15 spin-polarized electrons on Haldane's sphere at 2l = 22 with gate-screened repulsion in the n = 1 level

N = 15 spin-polarized electrons share the 23 orbitals of one Landau level on a sphere, a finite shell with l = 11. That is the value 2l = (5/3) N − 3 of the Read–Rezayi ν = 3/5 state. With n_m the number of pairs of angular momentum 2l − m (m odd), and Haldane's pseudopotentials V_m as coefficients,
H = 0.1582 n₁ + 0.1026 n₃ + 0.0447 n₅ + 0.027 n₇ + 0.0192 n₉ + 0.015 n₁₁ + 0.0125 n₁₃ + 0.011 n₁₅ + 0.01 n₁₇ + 0.0094 n₁₉ + 0.0091 n₂₁.
These are the rounded values for 1/r − 1/√(r² + 4) (in units of e²/εℓ) in the n = 1 Landau level, with r the chord in magnetic lengths ℓ and radius √10. There is no neutralizing background. Bound the ground-state energy E.

Bounds are rounded outwards (lower ones down, upper ones up), and the certificate's constant down. Gaps come from the printed numbers.

The 11 numbers n_m ≥ 0 sum to 105. Spread evenly over the pair states they give 6.090, the mean energy of all 490,314 states. The occupations 01111111000001111111100 of the L_z orbitals give E ≤ 5.754. An unrestricted determinant (0.2 s) gives E ≤ 5.726. The best vector in 12,346 occupation states (2 s) gives E ≤ 5.654. Gaps to the best upper bound are given as shares of the 0.436 gained below that mean.

Minimizing ⟨H⟩ over mean n_m, under conditions that every state obeys, bounds E from below. The rank-k density multipole has the square G_k = 15 + 2 Σ R_k(m) n_m ≥ 0, where the 6j symbol in R_k(m) = 23(−1)^m{11 11 22−m; 11 11 k} makes it a polynomial in x = (22 − m)(23 − m)/264 − 1: R₁ = x, R₂ = (264 x² + x − 88)/175. The eight holes form h_m = n_m − (7/23) w_m ≥ 0 pairs in a channel of w_m states, so n₁ ≥ 301/23, n₃ ≥ 273/23, n₅ ≥ 245/23 and so on.
With G₁ alone, the minimum 2.979 has n₅ = 90/11 and n₇ ≈ 96.82, where R₁ ≈ 0.159, −0.091 and G₁ = 0. Dually, with rounded multipliers, every V_m ≥ 0.0334 + 0.0708 R₁, and Σ R_k n_m ≥ −7.5, so E ≥ 105·0.0334 − 7.5·0.0708 ≥ 2.976.
With G₁ and G₂ alone, the minimum 4.613 has n₁ ≈ 7.02, n₅ ≈ 73.36 and n₂₁ ≈ 24.62, where R₂ ≈ 0.350, −0.464, 0.977 and G₁ = G₂ = 0. Dually, again with rounded multipliers, every V_m ≥ 0.0559 + 0.1076 R₁ + 0.0613 R₂, so E ≥ 105·0.0559 − 7.5·0.1689 ≥ 4.602.
With G₁, …, G₃ alone, the minimum 5.237 has n₁ ≈ 15.93, n₅ ≈ 50.61, n₁₃ ≈ 21.77 and n₁₅ ≈ 16.69, where R₃ ≈ −0.054, −0.241, 0.281, −0.034 and G₁ = G₂ = G₃ = 0.
With G₁, …, G₆ alone, the minimum 5.249 has n₁ ≈ 16.21, n₅ ≈ 49.43, n₁₃ ≈ 34.33, n₁₅ ≈ 0.486 and n₂₁ ≈ 4.54, where R₆ ≈ −0.443, −0.107, 0.038, −0.369, 0.841 and G₁ = G₂ = G₃ = G₆ = 0.
Each row gives the bound, and the multipole that its minimum violates most, both from unrounded n_m.
conditions | E ≥ | gap | worst multipole | time
G_k, k ≤ 1 | 2.979 | 614% | G₂ = −88 | <1 ms
G_k, k ≤ 2 | 4.613 | 239% | G₇ = −75 | <1 ms
G_k, k ≤ 3 | 5.237 | 96% | G₇ = −35 | 1 ms
G_k, k ≤ 4 | 5.237 | 96% | G₇ = −35 | 1 ms
G_k, k ≤ 5 | 5.237 | 96% | G₇ = −35 | 2 ms
G_k, k ≤ 6 | 5.249 | 93% | G₇ = −54 | 2 ms
G_k, k ≤ 8 | 5.412 | 56% | G₁₃ = −8.7 | 3 ms
G_k, k ≤ 10 | 5.412 | 56% | G₁₃ = −8.7 | 5 ms
G_k, k ≤ 12 | 5.421 | 53% | G₁₃ = −8.3 | 6 ms
G_k, k ≤ 16 | 5.431 | 51% | G₁₇ = −2.9 | 9 ms
G_k, k ≤ 20 | 5.435 | 50% | all ≥ 0 | 9 ms
all G_k, holes | 5.507 | 34% | all ≥ 0 | 10 ms
Onsager's choice, subtracting the potential's own multipole expansion, gives 4.489 (gap 267%).

A rounded certificate for the full linear program subtracts
0.04996 G₁ + 0.03097 G₂ + 0.00932 G₃ + 0.00122 G₆ + 0.00093 G₇ + 0.00038 G₁₂ + 0.00127 G₁₃ + 0.00094 G₁₄ + 0.01496 h₃ + 0.0007 h₂₁
from H, leaving the constant −1.246643 and pair energies ≥ 0.064318. So E ≥ 105·0.064318 − 1.246643 ≥ 5.506. The best trial state's excess of 0.148 over that sits, by unrounded values, in h₃ (33%), G₃ (32%), G₂ (18%), G₆ (5%), G₁₃ (4%) and G₇ (4%), with the other 4% in smaller terms. The unrounded certificate, which isn't printed, proves the stronger 5.507.

For cubic O, O†O + OO† has no three-body part, so it constrains the n_m too. Its positivity for O = a†a†a† (T1: 29 blocks up to 4×4, 60 ms) leaves the bound as it is. Adding O = a†a†a (T2: 33 blocks up to 11×11, 90 ms) gives 5.589 (gap 15%). In all, 5.589 ≤ E ≤ 5.654, with the lower bound from the run with T2, whose own certificate isn't printed.

The mean n_m for m ≤ 19 at each optimum, and the structure factor from all the unrounded n_m (uncertified):
m | x | spread evenly | linear program | + T1, T2 | best trial
1 | 0.75 | 17.85 | 14.36 | 15.15 | 14.83
3 | 0.44 | 16.19 | 11.87 | 12.95 | 15.09
5 | 0.16 | 14.53 | 25.52 | 19.50 | 17.04
7 | −0.09 | 12.87 | 11.60 | 14.78 | 14.40
9 | −0.31 | 11.21 | 9.49 | 11.57 | 11.11
11 | −0.50 | 9.55 | 7.01 | 8.43 | 9.20
13 | −0.66 | 7.89 | 7.96 | 6.36 | 7.88
15 | −0.79 | 6.23 | 7.90 | 5.58 | 6.33
17 | −0.89 | 4.57 | 4.88 | 5.03 | 4.71
19 | −0.95 | 2.91 | 3.49 | 3.81 | 3.07
G_k/15 for k = 1, …, 12, linear program: 0, 0, 0, 1.01, 1.17, 0, 0, 0.40, 0.88, 1.00, 0.62, 0.
+ T1, T2: 0.00, 0.05, 0.16, 1.16, 0.41, 0.27, 0.26, 0.44, 0.66, 0.67, 0.51, 0.33.
Best trial: 0.00, 0.06, 0.34, 0.73, 0.59, 0.38, 0.40, 0.50, 0.51, 0.47, 0.43, 0.36.

Adding ⟨H⟩ ≤ 5.654 and extremizing each quantity proves that every ground state has 13.08 ≤ ⟨n₁⟩ ≤ 16.82, 11.86 ≤ ⟨n₃⟩ ≤ 18.11, 6.07 ≤ ⟨G₄⟩ ≤ 19.37 and G₁ ≤ 1.31. As L(L + 1) = 132 G₁, its angular momentum is L ≤ 12, out of a possible 60.